Delsarte–Yudin bounds for 17 particles on a circle with the double-Gaussian potential exp(−r²) − 0.5 exp(−3r²)

N = 17 classical particles lie on the unit circle in ℝ², and r is the chord between two. The energy E sums exp(−r²) − 0.5 exp(−3r²) over all 136 pairs, and E₀ is its minimum. Particles may coincide.

Bounds, including those on the energy's second difference in N, are rounded outwards (lower ones down, upper ones up). Gaps and the slack on the trial come from the printed bounds, and shares of the slack are rounded so that they add up.

Write exp(−r²) − 0.5 exp(−3r²) as f(t), with t = x·y = 1 − r²/2. For a pair at the angle θ put P_k(t) = cos kθ. By the addition theorem, each structure factor S_k = 1 + (2/17) Σ_pairs P_k(t) is a sum of squares. For h = Σ c_k P_k,
E = 144.5 c₀ − 8.5 h(1) + Σ_pairs (f − h) + 8.5 Σ_(k≥1) c_k S_k,
so E₀ ≥ 144.5 c₀ − 8.5 h(1) if h ≤ f and c₁, c₂, … ≥ 0. Numerically f = 0.225 + 0.278 P₁ + 0.0705 P₂ − 0.0172 P₃ − 0.0275 P₄ − 0.0171 P₅ − 0.00789 P₆ + … The negative P₃ term rules out h = f.

Linear programs find h, and interval arithmetic proves h ≤ f. The dual optimum (uncertified) gives a particle w partners at each contact point t, and its first negative S_k shows the least degree worth trying next.
degree | t (w) with w ≥ 0.01 | f(t) | lower bound | next S_k ≤ −0.002 (k ≤ 30) | seconds
1 | −0.063 (16) | 0.118 | 16.12 | S₂ = −15 | 0.03
2 | −1 (3.7), −0.112 (8.6), 1 (3.7) | 0.018, 0.108, 0.5 | 24.078 | S₅ = −3.6 | 0.02
5 | −0.976 (4.1), −0.064 (8.3), 1 (3.5) | 0.019, 0.118, 0.5 | 24.130 | S₆ = −2.1 | 0.03
6 | −1 (3.8), −0.721 (0.56), −0.026 (8.2), 1 (3.4) | 0.018, 0.032, 0.127, 0.5 | 24.1590 | S₉ = −1.7 | 0.03
9 | −0.998 (4.1), −0.625 (0.28), −0.013 (8.3), 1 (3.3) | 0.018, 0.039, 0.131, 0.5 | 24.1615 | S₁₀ = −0.88 | 0.04
12 | −1 (4.3), 0 (8.5), 1 (3.3) | 0.018, 0.134, 0.5 | 24.1624 | – | 0.05

The best of 300 descents puts the particles on 4 sites, to within r = 0.02: 1 site holding 5 and 3 sites holding 4. Pairs of sites lie at t = −1 (×1), −0.994 (×1), −0.055 (×2), 0.055 (×2). Its S_k start 0.018, 0.065, 0.32, 17, 0.083, 0.12. Its verified energy gives 24.1624 ≤ E₀ ≤ 24.2559. Random positions average 30.624, so the correlation energy (the amount that the upper bound saves) is 6.368. Relative to the correlation energy, the gap is 128% at degree 1, 2.8% at 2, 2.0% at 5, 1.5% at 6, 1.5% at 9 and 1.5% at 12.

A short certificate is exactly
h = 0.196598 + 0.23619 P₁ + 0.05999 P₂ + 0.00465 P₅ + 0.00256 P₆,
with h ≤ f proved on 13 subintervals. It has h(1) = 0.499988 against f(1) = 0.5, so E₀ ≥ 24.1585. Its slack on the trial is 0.0974. From unrounded values, the S_k supply 77.6% of that, including S₁ (37.6%), S₂ (33.9%), S₅ (3.4%) and S₆ (2.7%). The table shares out the rest, assigning the trial's pairs to the nearest local minimum of f − h.
t | P₁, P₂, P₅, P₆ | f | h | pairs | share of slack
−1 | −1, 1, −1, 1 | 0.018313 | 0.018308 | 36 | 1.7%
−0.72 | −0.72, 0.037, 0.769, −0.11 | 0.032048 | 0.032043 | 0 | 0%
−0.026 | −0.026, −0.999, −0.13, −0.988 | 0.127417 | 0.127416 | 72 | 20.3%
1 | 1, 1, 1, 1 | 0.500000 | 0.499988 | 28 | 0.4%

The same h gives E₀ ≥ 0.098299N² − 0.249994N for every N.
N | lower | trial's sites × occupancy | upper
15 | 18.3673 | 3×4 + 1×3 | 18.4484
16 | 21.16464 | 4×4 | 21.16815
17 | 24.1585 | 1×5 + 3×4 | 24.2559
18 | 27.348 | 2×5 + 2×4 | 27.465
19 | 30.7360 | 3×5 + 1×4 | 30.8209
With the best bounds for 17, this puts E₀(18) − 2E₀(17) + E₀(16) between 0.0008 and 0.31.

Must particles come close? If all pairs have r ≥ r₀, h ≤ f is only needed there, and degree 30 gives E ≥ 24.1736 for r₀ = 0.02, E ≥ 24.2320 for r₀ = 0.05 and E ≥ 24.794 for r₀ = 0.1. The last exceeds the upper bound, so every ground state has a pair with r < 0.1.